Dicke model of 10 qubits

N = 10 qubits with Pauli matrices X, Y, Z couple to an untruncated mode through q = a + a† and y = ΣXᵢ/√N. In units of a's quantum,
H = a†a + 0.125ΣZᵢ + 0.2qy.
Enclose the ground energy E over all spin sectors, and ⟨q²⟩.

Bounds and percentage ranges are rounded outwards (lower ends down, upper ends up), and product states' energies are rounded up. Gaps and percentage errors come from the printed numbers.

With |A|² = A†A, a†a = |a − a†|²/4 + q²/4 − 1/2, so the commuting coordinates x = (q, y) have the potential xᵀKx/4, with K = [1, 0.4; 0.4, 0]. The qubits' splitting is Δ = 0.25. If their total spin were an oscillator (Holstein–Primakoff), the squared frequencies would be the eigenvalues of diag(1, 0.25)(K + diag(0, 0.25)), so z² − 1.0625z + 0.0225 = 0 and z ≈ 0.0216, 1.04. The unrounded roots estimate E as (Σ√z − 1.25)/2 − 1.25 ≈ −1.29137. A product state with ⟨X⟩ = 0, and each mode in its best Gaussian state, gives E ≤ −1.25000. Ritz's method on 891 permutation-symmetric states about it gives E ≤ −1.28945, a gain of C ≈ 0.0395.

From below, subtract |A|²/4 for one operator A on each mode and each qubit, as if the ground state were a Gaussian in x.
For a: A = (a − a†) + 0.986q + 0.34y. Its commutator leaves (0.986 − 1)/2 = −0.007.
For a qubit: A = −icY + 0.517(X − y/√10) + (0.166q + 0.389y)/√10. Its own X has the weight 0.517 + (0.389 − 0.517)/10 = 0.5042, so c = 0.25/0.5042 ≈ 0.495835 makes the commutator supply 0.125Z. In the sum over the group, Σ(X − y/√N)² = N − y² and its cross terms cancel, so the group costs 10(c² + 0.517²)/4 ≤ 1.28286.
Let W's rows be the linear forms in x that end each A. What is left of K is
K + diag(0, 0.517²) − WᵀW = [0.000248, 0.000186; 0.000186, 0.000368].
That is positive semidefinite, with the nonzero pivots 2.5e-4, 2.3e-4, so E ≥ −0.007 − 1.28286 = −1.28986.

With more digits, and with parts of W left out:
restriction | lower bound | gap/C | time
no x in the mode's A (adiabatic) | −1.751 | 12 | 10 ms
W diagonal | −1.529 | 6.1 | 20 ms
no q in the qubits' A | −1.2980 | 0.22 | 20 ms
no y in the mode's A | −1.429 | 3.5 | 20 ms
no restriction | −1.28969 | 0.0061 | 20 ms
The oscillator estimate is too low by 4.2% to 4.9% of C.

Re-optimized squares give H + 0.01q² ≥ −1.27799 and H − 0.01q² ≥ −1.3018. Subtracting E ≤ −1.28945 and dividing shows 1.146 ≤ ⟨q²⟩ ≤ 1.235 in the ground state, where a's vacuum has 1.

With one thing changed, and C taken afresh in each row:
change | product state's ⟨X⟩ | its energy | oscillator estimate | E | gap/C
mode–qubit couplings × 0.25 | 0 | −1.2500000 | −1.2520237 | [−1.2520217, −1.2520213] | 2.0e-4
× 0.5 | 0 | −1.2500000 | −1.2584050 | [−1.2583633, −1.2583597] | 4.3e-4
× 0.75 | 0 | −1.250000 | −1.270331 | [−1.270039, −1.270008] | 0.0015
× 1.5 | 0.72 | −1.334 | unstable | [−1.417, −1.398] | 0.30
× 2 | 0.921 | −1.844 | unstable | [−1.897, −1.862] | 1.9
each N × 4 | 0 | −5.000000 | −5.041369 | [−5.040905, −5.040814] | 0.0022
each N × 20 | 0 | −25.000000 | −25.041369 | [−25.041275, −25.041252] | 5.6e-4